BN¹¹⁺ at a bond length of 0.4, 5gδ state: a lower bound for an excited state, by cutting at its nodes

An electron moves around two fixed nuclei on the z axis: A, of charge 7, at z = −0.2, and B, of charge 5, at z = 0.2. Its distances are a from A and b from B. In atomic units, without the constant Coulomb energy between A and B,
  H = −∇²/2 + V, with V = −7/a − 5/b.
Use the prolate spheroidal coordinates λ = 5(a + b)/2 and μ = 5(a − b)/2, and let p = λ² − μ², so that λ ≥ 1, −1 ≤ μ ≤ 1 and V = 10μ/p − 60λ/p. The eigenfunctions with angular momentum 2 about the axis can be taken to be (x + iy)² times a function of λ times a function of μ. E is the energy of the one with no nodes in λ and two nodes in μ, named here by its united-atom limit. Numerically, E ≈ −2.88731 (computed). The task is to prove E ≥ −2.893 without a basis set.

With the factor (x + iy)² taken out, 0.08p(H + 2.893) acts as the sum of
  L = −(λ² − 1)∂²/∂λ² − 6λ∂/∂λ + 0.23144λ² − 4.8λ and
  M = −(1 − μ²)∂²/∂μ² + 6μ∂/∂μ + 0.8μ − 0.23144μ².
Let F be L's eigenvalue with no nodes, and G be M's with two nodes. If −2.893 is replaced by a higher energy, F + G falls, because p > 0, and it vanishes at E. So the claim is that F + G ≥ 0. Numerically F ≈ −13.8643 and G ≈ 13.9085, so the two lower bounds can afford to lose 0.0442 between them.

To bound an eigenvalue with n nodes, cut the range at any n points. Vanishing there is n conditions, so by the min–max principle the eigenvalue is at least the lowest of the pieces' own lowest eigenvalues, for functions that vanish at the cuts. Nothing is lost if the cuts are at the true nodes. By Barta's inequality, a piece's lowest eigenvalue is at least the infimum of w = Lφ/φ, or Mφ/φ, for any smooth φ that is positive inside it. Take φ to be exp(−S) times a factor that vanishes at the cuts, with separate coefficients in S on each piece. Each round works on one variable, and first tries moving its cuts, if any are free to move. If there are none, or that wins back too little of the loss, it adds a term instead. The terms to try are drawn at random from a short list, with some constants sized from the computed mean of λ. They are judged by the total over the pieces, since moving the cuts can share out a gain. Optimized values are only computed. The losses come from the printed numbers, as does the final percentage, which is rounded up.

λ needs no cut.
On λ ≥ 1, with φ = exp(−αλ),
  w = −α²(λ² − 1) + (6α − 4.8)λ + 0.23144λ².
The best choice is α ≈ 0.291, for which inf w ≈ −15.80.

First cut μ at the nodes of the united atom's spherical harmonic, μ = −0.38 and 0.38. With only μ in S, some piece has no bound (computed), so include μ² too.
On −1 ≤ μ ≤ −0.38, with φ = (−0.38 − μ) exp(−αμ − βμ²),
  w = 2β(1 − μ²) + (0.8 − 6α)μ − (12β + 0.23144)μ² − 2α(1 − μ²)/(−0.38 − μ) − 6μ/(−0.38 − μ) − 4βμ(1 − μ²)/(−0.38 − μ) − (1 − μ²)(α + 2βμ)².
The best choice is α ≈ 1.39 and β ≈ 0.311, for which inf w ≈ 13.25.
On −0.38 ≤ μ ≤ 0.38, with φ = (0.38 + μ)(0.38 − μ) exp(−αμ − βμ²),
  w = 2β(1 − μ²) + (0.8 − 6α)μ − (12β + 0.23144)μ² − (14μ² − 2)/((0.38 + μ)(0.38 − μ)) − 4αμ(1 − μ²)/((0.38 + μ)(0.38 − μ)) − 8βμ²(1 − μ²)/((0.38 + μ)(0.38 − μ)) − (1 − μ²)(α + 2βμ)².
The best choice is α ≈ 0.016 and β ≈ −0.043, for which inf w ≈ 13.76.
On 0.38 ≤ μ ≤ 1, with φ = (μ − 0.38) exp(−αμ − βμ²),
  w = 2β(1 − μ²) + (0.8 − 6α)μ − (12β + 0.23144)μ² + 2α(1 − μ²)/(μ − 0.38) + 6μ/(μ − 0.38) + 4βμ(1 − μ²)/(μ − 0.38) − (1 − μ²)(α + 2βμ)².
The best choice is α ≈ −1.40 and β ≈ 0.353, for which inf w ≈ 14.41.

Round 1. The bounds lose 1.9 on F and 0.66 on G, so work on F. The best S is about 0.29λ, for which w is −2.8, −9.8, −15.5, 4.1 and 192.7 at λ = 1, 4, 9, 22 and 48. Try another term in S:
  term | inf w
  1/(1 + λ) | −14.6794
  ln(10 + λ) | −14.8329
  ln(λ) | −13.8782
  1/λ | −15.4024
Keep ln(λ), so that S = αλ + β ln(λ).

Round 2. The bounds lose 0.014 on F and 0.66 on G, so work on G. The lowest piece is −1 ≤ μ ≤ −0.38. A piece's level rises as it shrinks, so adjust the cuts numerically, towards equal bounds. Rounded, the new cuts are at μ = −0.3966 and 0.3625, and inf w on the pieces is 13.825, 13.829 and 13.824.

Round 3. The bounds lose 0.014 on F and 0.085 on G, so work on G. An attempt to move the cuts gains little. The piece whose bound is furthest below its own computed level is 0.3625 ≤ μ ≤ 1, where the best S is about −1.2926μ + 0.326μ², for which w is 23.408, 14.048, 13.839, 13.924 and 13.886 at μ = 0.39, 0.53, 0.68, 0.82 and 0.95. Try another term in S:
  term | inf w on each piece
  ln(1 + μ²) | 13.930, 13.832, 13.936
  μ⁴ | 13.918, 13.832, 13.923
  μ⁶ | 13.909, 13.832, 13.912
  ln(2 + μ) | 13.915, 13.829, 13.933
  1/(2 − μ) | 13.929, 13.829, 13.916
Keep ln(1 + μ²), which has the highest total, so that S = αμ + βμ² + γ ln(1 + μ²).

Round 4. The bounds lose 0.014 on F and 0.077 on G, so work on G. The lowest piece is −0.3966 ≤ μ ≤ 0.3625. A piece's level rises as it shrinks, so adjust the cuts numerically, towards equal bounds. Rounded, the new cuts are at μ = −0.39591 and 0.36158, and inf w on the pieces is 13.9056, 13.9051 and 13.9055.

The bounds are now about −13.8782 and 13.9051, whose sum is safely positive. So it is enough to prove F ≥ −13.89 and G ≥ 13.89. On each piece, try subsets of the terms, and keep the fewest that leave room for rounding. Round their coefficients one at a time, optimizing the rest again. With these rounded coefficients, each piece's inequality is one for a polynomial on an interval, and is proved by Bernstein subdivision:
  λ ≥ 1: φ = exp(−S) with S = 0.478λ − 1.94 ln(λ) gives w ≥ −13.89
  −1 ≤ μ ≤ −0.39591: φ = (−0.39591 − μ) exp(−S) with S = 2.137μ + 0.25μ² + 0.8 ln(1 + μ²) gives w ≥ 13.89
  −0.39591 ≤ μ ≤ 0.36158: φ = (0.36158 − μ)(0.39591 + μ) exp(−S) with S = 0.08μ − 0.011μ² gives w ≥ 13.89
  0.36158 ≤ μ ≤ 1: φ = (μ − 0.36158) exp(−S) with S = −1.84μ + 0.24μ² + 0.7 ln(1 + μ²) gives w ≥ 13.89
Hence F + G ≥ 0, and E ≥ −2.893, which is within 0.20% of the computed E.